Entropy of the five-colouring problem on the body-centred cubic lattice

The infinite body-centred cubic lattice has a site at each integer (x,y,z). Bonds join sites that differ by (1,0,0), (0,1,0), (0,0,1) or (1,1,1). Each site has one of the colours a, b, c, d, e, and δᵢⱼ is 1 for equal colours and 0 otherwise. The Boltzmann weight has a factor (1 − δᵢⱼ) for each bond. Z sums these weights on a box of N sites with free boundaries. Bound p = lim (ln Z)/N, the entropy per site.

Bounds are rounded outwards (lower ones down, upper ones up), and the gaps between them come from the printed numbers.

Label sublattices by x + y + z mod 2, and give the states a, b, c, d, e independent probabilities (1/2, 1/2, 0, 0, 0) on sublattice 0; (0, 0, 1/3, 1/3, 1/3) on sublattice 1, which breaks no exclusion. No state has an entropy above p, so p ≥ 0.8958.

Order the sites by z, then y, then x, and write the weight as a product of one factor W per site, which depends on that site and on a few earlier ones, its shield. Summing over the last site turns its W into a number R(shield), and so on backwards, so each site multiplies Z by between min R and max R. Moving a positive factor from some sites in one W to their translates in another leaves p unchanged, and can make R more even. Site 0 is the origin, and its shield is the first k of 1, 2, … = (−1,0,0), (0,−1,0), (0,0,−1), (−1,−1,−1), (1,−1,0), (0,1,−1), (1,0,−1), (−1,−1,0), (−1,0,−1), (0,−1,−1), (1,1,−1). Shield states are listed up to permuting the colours. States that break an exclusion within the shield cannot occur, and are left out.

With nothing moved, only the sites that interact with site 0 matter.
W = (1 − δ₀₁)(1 − δ₀₂)(1 − δ₀₃)(1 − δ₀₄), so R(aaaa) = 4, R(aabc) = R(abac) = R(abbc) = R(abca) = R(abcb) = R(abcc) = 2, R(abcd) = 1, and otherwise R = 3.
Hence 1 ≤ e^p ≤ 4, and 0.000 ≤ p ≤ 1.387.

At k = 5, move factors from 1,2 to 0,5.
With the exclusion already obeyed on 2–5, W = (1 − δ₀₁)(1 − δ₀₂)(1 − δ₀₃)(1 − δ₀₄) · (4/3)^(δ₀₅ − δ₁₂). The 37 sums run from R(abcda) = 1 to R(abaac) = 4/3 + 2 = 10/3.
Hence 1 ≤ e^p ≤ 10/3, and 0.000 ≤ p ≤ 1.204.

Next, arbitrary moved factors are optimized for each side separately, the lower one by a local search. The upper bound is then the Markov entropy decomposition, which replaces the entropy per site by that of a site given its shield. Gaps are relative to Δ ≈ 0.955, the midpoint of the best bounds.
k | shield states | p ≥ | p ≤ | gap/Δ | time
4 | 15 | 0.000 | 1.387 | 145% | 0.08 s
5 | 37 | 0.000 | 1.195 | 125% | 0.08 s
6 | 113 | 0.000 | 1.195 | 125% | 0.09 s
7 | 390 | 0.000 | 1.082 | 113% | 0.1 s
8 | 902 | 0.000 | 1.082 | 113% | 0.2 s
9 | 2,267 | 0.000 | 1.082 | 113% | 0.6 s
10 | 5,923 | 0.000 | 1.016 | 106% | 2 s
11 | 19,151 | 0.000 | 1.014 | 106% | 9 s

The local search found no better lower bound with the larger shields, to the digits shown. No lower bound in the table beats the product state's, so the result is 0.8958 ≤ p ≤ 1.014. The Bethe approximation, 0.9274, is not excluded by the bounds. At k = 7, the upper bound is 1.387 with nothing moved, no better with one-site factors, 1.109 with pairs and 1.082 with triples, as with all factors.